Frustrating spins 3/2 and 7/2 on a ring of 5 with one edge capped

Sites 1, 2 have spin s = 3/2; sites 3, 4, 5, 6 have spin s = 7/2. H = Σ J Sᵢ·Sⱼ over 7 bonds:
J = 2 on 1–6, 2–6
J = 1 on 1–5, 2–3, 3–4, 4–5
J = x on 1–2
As x rises from 0, bound the first point x* at which the ground state's total spin changes.

Bounds are rounded outwards (lower ones down, upper ones up), and the intercepts and slopes of the states' lines are rounded up. Percentages come from the printed bounds.

Write H = A + xB. For x ≤ 0, Lieb–Mattis applies to the sublattices {1,2,4} and {3,5,6}, of spins 2×3/2 + 7/2 = 13/2 and 3×7/2 = 21/2, so S = 4. Let E be the lowest energy with S = 4, and F that of the other 17 sectors. Certified diagonalization (0.5 s) gives, at x = 0:
S | multiplets | energy ≥ | slope ⟨B⟩ ≤
0 | 98 | −47.448 | 2.066
1 | 282 | −51.631 | 2.161
2 | 436 | −56.000 | 2.189
3 | 548 | −59.921 | 2.192
4 | 612 | −63.673 | 2.191
5 | 628 | −59.742 | 2.187
6 | 600 | −54.974 | 2.184
7 | 536 | −49.362 | 2.182
The 10 sectors left out have energy ≥ −42.905.

Split B into solvable pieces:
  S₁·S₂ ≥ −(3/2)×(3/2 + 1) = −3.75
So B ≥ −3.75. By Weyl, F ≥ −59.921 − 3.75x while E's state at x = 0 gives E ≤ −63.672 + 2.191x, so x* ≥ 3.751/5.941 ≥ 0.631.

E and F are concave, so they lie above their chords and below their states' lines ⟨A⟩ + x⟨B⟩. The spin holds while one of E's lines is under F's chords, and has changed once one of F's lines is under E's chords. A coarse scan first finds the spin changed at x = 5, so start there.
x = 5: E ≥ −54.747 with line −54.992 + 0.05x, and F ≥ −56.687 (S = 5) with line −51.045 − 1.128x.
  −63.672 + 2.191x minus F's chord is −3.751 at 0 and 3.97 at 5, so x* ≥ 5×3.751/7.721 ≥ 2.42.
  −51.045 − 1.128x minus E's chord is 12.628 at 0 and −1.938 at 5, so x* ≤ 5×12.628/14.566 ≤ 4.34.
x = 3: E ≥ −57.328 with line −63.163 + 1.946x, and F ≥ −54.697 (S = 5) with line −51.983 − 0.904x.
  [0, 3] is safe: at worst, at 3, −57.325 < −54.697.
  −63.163 + 1.946x minus F's chord is −2.628 at 3 and 3.254 at 5, so x* ≥ 3 + 2×2.628/5.882 ≥ 3.89.
  −51.045 − 1.128x minus E's chord is 2.899 at 3 and −1.938 at 5, so x* ≤ 3 + 2×2.899/4.837 ≤ 4.20.
x = 4.4: E ≥ −55.077 with line −59.535 + 1.014x, and F ≥ −56.041 (S = 5) with line −51.499 − 1.032x.
  −59.535 + 1.014x minus F's chord is −1.796 at 3 and 0.9676 at 4.4, so x* ≥ 3 + 1.4×1.796/2.7636 ≥ 3.90.
  −51.499 − 1.032x minus E's chord is 2.733 at 3 and −0.9628 at 4.4, so x* ≤ 3 + 1.4×2.733/3.6958 ≤ 4.04.
x = 4: E ≥ −55.577 with line −61.398 + 1.456x, and F ≥ −55.638 (S = 5) with line −51.698 − 0.984x.
  −61.398 + 1.456x minus F's chord is −2.333 at 3 and 0.064 at 4, so x* ≥ 3 + 1×2.333/2.397 ≥ 3.9732.
  −51.698 − 0.984x minus E's chord is 2.678 at 3 and −0.057 at 4, so x* ≤ 3 + 1×2.678/2.735 ≤ 3.9792.

So 3.9732 ≤ x* ≤ 3.9792. The width is 0.15% of the lower end, and Weyl's bound reached 16% of that end. To first order in x, S = 0 would cross at (−47.448 + 63.673)/(2.191 − 2.066) ≈ 130. Classical spins start to cant near 3.15. Further diagonalization finds a ground state with S = 5 at x = 3.99 and 5; S = 6 at x = 10.